Density-matrix bounds for H₂NSH as the N–S bond stretches, (8e, 8o)

The model geometry is Cs, with these bond lengths in Å: N–S 1.70; N–H1, N–H2 1.01; S–H3 1.35. Angles: H1–N–S 113°, H3–S–N 98°. Dihedral: H1–N–S–H3 116°. From there N–S is set to r = 1.7, 2, 2.5, 2.9, 3.4 and 4.2 Å, the pieces moving rigidly. At each point H is the Coulomb Hamiltonian of 8 electrons in the 8 natural orbitals of a ¹A′ CASSCF/cc-pVDZ solution, with 9 inner orbitals (7 a′, 2 a″) kept full. This finite model is defined by its integrals in double precision, and its lower bounds say nothing about the continuum.

Orbitals at 1.7 Å (Cs labels; main atomic weights):
1 (a′): mixed; N 2p 36%, H1/H2 1s 22%, S 3p 20%
2 (a″): σ(N–H); N 2p 60%, H1/H2 1s 39%
3 (a′): σ(S–H3); S 3p 34%, H3 1s 31%, N 2p 22%
4 (a′): σ(N–S); N 2p 49%, S 3p 40%
5 (a′): σ*(N–S); S 3p 41%, N 2p 21%, non-valence 13%
6 (a′): σ*(S–H3); H3 1s 44%, S 3p 33%
7 (a″): σ*(N–H); H1/H2 1s 56%, N 2p 33%, non-valence 10%
8 (a′): σ*(N–H); H1/H2 1s 43%, N 2p 20%, non-valence 12%

E(r) is H's lowest singlet eigenvalue, in millihartree (mEh) from −453.703 hartree. The correlation energy will mean its depth below the restricted Hartree–Fock solution of H that is reached from Φ, the closed-shell determinant of these orbitals with most weight in that state. How do the lower bounds hold up along this path, and do MP2 or coupled cluster fall below them?

Energy bounds are rounded outwards (lower ones down, upper ones up), and MP2, CCSD and CCSD(T) energies towards E. The bounds' gaps, and the percentages that follow, come from the printed numbers.

⟨H⟩ is linear in the one- and two-electron density matrices (the moments), so its minimum under conditions that every state obeys is a lower bound, here certified in interval arithmetic. The minimizing moments are called the optimum. With annihilators a, occupations n = a†a and their total N, ⟨B†B⟩ ≥ 0 for any linear combination B of monomials aa (D), a†a† (Q) or a†a (G). For aaa (T1) or a†aa (T2), the three-electron terms cancel in ⟨B†B + BB†⟩ ≥ 0. The moments are spin-invariant, and obey the sum rules ⟨X(N − 8)⟩ = ⟨XS_z⟩ = 0 for X = 1 or a†a.

Full CI gives the trial state Ψ (¹A′), which is numerically exact, so the gaps below are the lower bounds' own slack.
r | natural occupations | weight of Φ | correlation energy | E ≤
1.7 Å | 1.98 1.98 1.98 1.97 0.03 0.02 0.02 0.02 | 0.96 | 90.9 | −90.585
2 Å | 1.98 1.98 1.98 1.94 0.06 0.02 0.02 0.02 | 0.94 | 103 | −72.859
2.5 Å | 1.98 1.98 1.98 1.68 0.32 0.02 0.02 0.02 | 0.81 | 145 | −23.876
2.9 Å | 1.98 1.98 1.97 1.38 0.62 0.03 0.02 0.02 | 0.66 | 193 | −10.978
3.4 Å | 1.98 1.98 1.97 1.17 0.83 0.03 0.02 0.02 | 0.56 | 236 | −6.926
4.2 Å | 1.98 1.98 1.97 1.05 0.95 0.03 0.02 0.02 | 0.50 | 272 | −4.979

Lower bounds, with each gap as a share of the correlation energy:
r | DQ | DQG | DQG+T1 | DQG+T1+T2
1.7 Å | −457 (403%) | −96.30 (6.3%) | −92.057 (1.6%) | −90.788 (0.22%)
2 Å | −672 (582%) | −79.52 (6.5%) | −74.650 (1.7%) | −73.118 (0.25%)
2.5 Å | −937 (630%) | −31.41 (5.2%) | −25.469 (1.1%) | −24.065 (0.13%)
2.9 Å | −1118 (574%) | −18.01 (3.6%) | −11.983 (0.52%) | −11.096 (0.061%)
3.4 Å | −1302 (549%) | −13.43 (2.8%) | −7.616 (0.29%) | −7.008 (0.035%)
4.2 Å | −1494 (547%) | −11.11 (2.3%) | −5.474 (0.18%) | −5.046 (0.025%)
mean seconds | 0.1 | 0.2 | 0.5 | 4.1

Next is the DQG optimum, uncertified. An eigenvalue is the least value of a condition's mean square over B with coefficients of norm 1 (– if above −10⁻⁵).
r | DQG gap | largest difference from Ψ's occupations | T1 eigenvalue | T2 eigenvalue | gap closed by T1
1.7 Å | 5.715 | 0.0027 | −0.0039 | −0.0057 | 74%
2 Å | 6.661 | 0.0053 | −0.0049 | −0.0071 | 73%
2.5 Å | 7.534 | 0.0042 | −0.0055 | −0.0089 | 79%
2.9 Å | 7.032 | 0.0065 | −0.0062 | −0.011 | 86%
3.4 Å | 6.504 | 0.011 | −0.0067 | −0.012 | 89%
4.2 Å | 6.131 | 0.012 | −0.0071 | −0.013 | 92%

At 1.7 Å, Ψ has the leading weights |22220000⟩ 0.955, |22202000⟩ 0.0072, |22020200⟩ 0.0049 (digits are occupations of that point's natural orbitals, in order). The DQG optimum violates T1, for example on orbitals 2 [σ(N–H)] and 7, 8 [σ*(N–H)]. Take B₁ = a₈↓a₈↑a₇↑ and B₂ = a₇↑a₂↓a₂↑ (braces are anticommutators).
rounded mean of | Ψ | DQG
{B₁†, B₁} = n₇↑n₈↑n₈↓ + (1−n₇↑)(1−n₈↑)(1−n₈↓) = 1 − n₇↑ − n₈↑ − n₈↓ + n₇↑n₈↑ + n₇↑n₈↓ + n₈↑n₈↓ | 0.9765 | 0.9793
{B₂†, B₂} = n₂↑n₂↓n₇↑ + (1−n₂↑)(1−n₂↓)(1−n₇↑) | 0.0013 | 0.0004
{B₁†, B₂} = [n₇↑ + (1−n₇↑)]a†₈↑a†₈↓a₂↓a₂↑ = a†₈↑a†₈↓a₂↓a₂↑ | −0.0228 | −0.0372
In the last column the cross term's size exceeds the Cauchy–Schwarz limit √(0.9793×0.0004) = 0.0198. For B = B₁ + 18B₂, ⟨B†B + BB†⟩ = 0.9793 + 324×0.0004 − 36×0.0372 = −0.2303, against 0.5769 in Ψ. Alone, this 2×2 block gives E ≥ −96.25, closing 0.9% of the gap.

That optimum also violates T2, for example on orbitals 3 [σ(S–H3)], 4 [σ(N–S)] and 5 [σ*(N–S)]. Take B₁ = a†₃↓a₅↑a₄↑ and B₂ = a†₄↓a₅↑a₄↑.
rounded mean of | Ψ | DQG
{B₁†, B₁} = (1−n₃↓)n₄↑n₅↑ + n₃↓(1−n₄↑)(1−n₅↑) = n₃↓ − n₃↓n₄↑ − n₃↓n₅↑ + n₄↑n₅↑ | 0.00192 | 0.00166
{B₂†, B₂} = n₄↑(1−n₄↓)n₅↑ + (1−n₄↑)n₄↓(1−n₅↑) | 0.00189 | 0.00074
{B₁†, B₂} = −[n₄↑n₅↑ − (1−n₄↑)(1−n₅↑)]a†₄↓a₃↓ = (1 − n₄↑ − n₅↑)a†₄↓a₃↓ | 0.00078 | 0.00159
In the last column the cross term's size exceeds the Cauchy–Schwarz limit √(0.00166×0.00074) = 0.00111. For B = B₁ − B₂, ⟨B†B + BB†⟩ = 0.00166 + 0.00074 − 2×0.00159 = −0.00078, against 0.00225 in Ψ. Alone, this 2×2 block gains next to nothing.

At 2.5 Å, where the DQG gap is largest in mEh, Ψ has the leading weights |22220000⟩ 0.813, |22202000⟩ 0.149, |22020200⟩ 0.0082. The DQG optimum violates T1, for example on orbitals 2 [σ(N–H)] and 7, 8 [σ*(N–H)]. Take B₁ = a₇↓a₇↑a₂↑ and B₂ = a₈↓a₈↑a₂↑.
rounded mean of | Ψ | DQG
{B₁†, B₁} = n₂↑n₇↑n₇↓ + (1−n₂↑)(1−n₇↑)(1−n₇↓) = 1 − n₂↑ − n₇↑ − n₇↓ + n₂↑n₇↑ + n₂↑n₇↓ + n₇↑n₇↓ | 0.0104 | 0.0107
{B₂†, B₂} = n₂↑n₈↑n₈↓ + (1−n₂↑)(1−n₈↑)(1−n₈↓) | 0.0017 | −0.0003
{B₁†, B₂} = [n₂↑ + (1−n₂↑)]a†₇↑a†₇↓a₈↓a₈↑ = a†₇↑a†₇↓a₈↓a₈↑ | 0.0036 | 0.0043
The last column's −0.0003 for B₂ is already impossible, and the cross term makes it worse. For B = B₁ − 2B₂, ⟨B†B + BB†⟩ = 0.0107 − 4×0.0003 − 4×0.0043 = −0.0077, against 0.0028 in Ψ. Alone, this 2×2 block gives E ≥ −31.32, closing 1.2% of the gap.

That optimum also violates T2, for example on orbitals 1, 2 [σ(N–H)] and 8 [σ*(N–H)]. Take B₁ = a†₂↓a₈↑a₁↑ and B₂ = a†₁↓a₈↑a₂↑.
rounded mean of | Ψ | DQG
{B₁†, B₁} = n₁↑(1−n₂↓)n₈↑ + (1−n₁↑)n₂↓(1−n₈↑) = n₂↓ − n₁↑n₂↓ + n₁↑n₈↑ − n₂↓n₈↑ | 0.0115 | 0.0130
{B₂†, B₂} = (1−n₁↓)n₂↑n₈↑ + n₁↓(1−n₂↑)(1−n₈↑) | 0.0020 | −0.0001
{B₁†, B₂} = −[n₈↑ + (1−n₈↑)]a†₁↑a†₁↓a₂↓a₂↑ = −a†₁↑a†₁↓a₂↓a₂↑ | −0.0037 | −0.0048
The last column's −0.0001 for B₂ is already impossible, and the cross term makes it worse. For B = B₁ + 2B₂, ⟨B†B + BB†⟩ = 0.0130 − 4×0.0001 − 4×0.0048 = −0.0066, against 0.0047 in Ψ. Alone, this 2×2 block gives E ≥ −31.32, closing 1.2% of the gap.

At 4.2 Å, Ψ has the leading weights |22220000⟩ 0.505, |22202000⟩ 0.459, |22020200⟩ 0.0061. The DQG optimum violates T2, for example on orbitals 1 [σ(N–H)], 4 [σ(N–S)], 5 [σ*(N–S)] and 7 [σ*(N–H)]. Take B₁ = a†₁↓a₄↓a₄↑ and B₂ = a†₇↑a₅↑a₄↑.
rounded mean of | Ψ | DQG
{B₁†, B₁} = (1−n₁↓)n₄↑n₄↓ + n₁↓(1−n₄↑)(1−n₄↓) = n₁↓ − n₁↓n₄↑ − n₁↓n₄↓ + n₄↑n₄↓ | 0.4745 | 0.4707
{B₂†, B₂} = n₄↑n₅↑(1−n₇↑) + (1−n₄↑)(1−n₅↑)n₇↑ | 0.0022 | 0.0003
{B₁†, B₂} = [n₄↑ + (1−n₄↑)]a†₄↓a†₇↑a₅↑a₁↓ = a†₄↓a†₇↑a₅↑a₁↓ | 0.0200 | 0.0387
In the last column the cross term's size exceeds the Cauchy–Schwarz limit √(0.4707×0.0003) = 0.0119. For B = B₁ − 8B₂, ⟨B†B + BB†⟩ = 0.4707 + 64×0.0003 − 16×0.0387 = −0.1293, against 0.2953 in Ψ. Alone, this 2×2 block, the better of two tried, gives E ≥ −11.00, closing 1.8% of the gap.

MP2, CCSD (iterated from the CISD amplitudes) and CCSD(T) are floating-point values for the same H, on the restricted Hartree–Fock solution that Φ relaxes to. A value below a lower bound is marked with the first rung that shows it. Unmarked values lie above E.
r | HOMO–LUMO gap (hartree) | MP2 | CCSD | CCSD(T)
1.7 Å | 1.06 | −72.8 | −90.19 | −90.38
2 Å | 0.76 | −50.5 | −72.24 | −72.54
2.5 Å | 0.39 | 20.5 | −22.90 | −23.46
2.9 Å | 0.27 | 52.9 | −10.22 | −11.107 < DQG+T1+T2
3.4 Å | 0.20 | 58.4 | −6.64 | −8.15 < DQG+T1
4.2 Å | 0.14 | 28.4 | −5.165 < DQG+T1+T2 | −7.5 < DQG+T1
CCSD(T) is below this H's exact energy at 2.9 Å, 3.4 Å and 4.2 Å, at 4.2 Å by at least −5.046 − (−7.5) = 2.454 mEh (0.90% of the correlation energy). CCSD is below this H's exact energy at 4.2 Å, by at least −5.046 − (−5.165) = 0.119 mEh (0.044% of the correlation energy).

One point's lower bound and another's upper bound enclose E(4.2 Å) − E(1.7 Å), which the trial energies put at 85.606.
conditions | at least | at most | width over that
DQG | −11.11 − (−90.585) = 79.475 | −4.979 − (−96.30) = 91.321 | 14%
DQG+T1 | −5.474 − (−90.585) = 85.111 | −4.979 − (−92.057) = 87.078 | 2.3%
DQG+T1+T2 | −5.046 − (−90.585) = 85.539 | −4.979 − (−90.788) = 85.809 | 0.32%
DQG proves that 1.7 Å is the lowest of these points in this orbital space, whereas DQ cannot rule out 2 Å, 2.5 Å, 2.9 Å, 3.4 Å or 4.2 Å.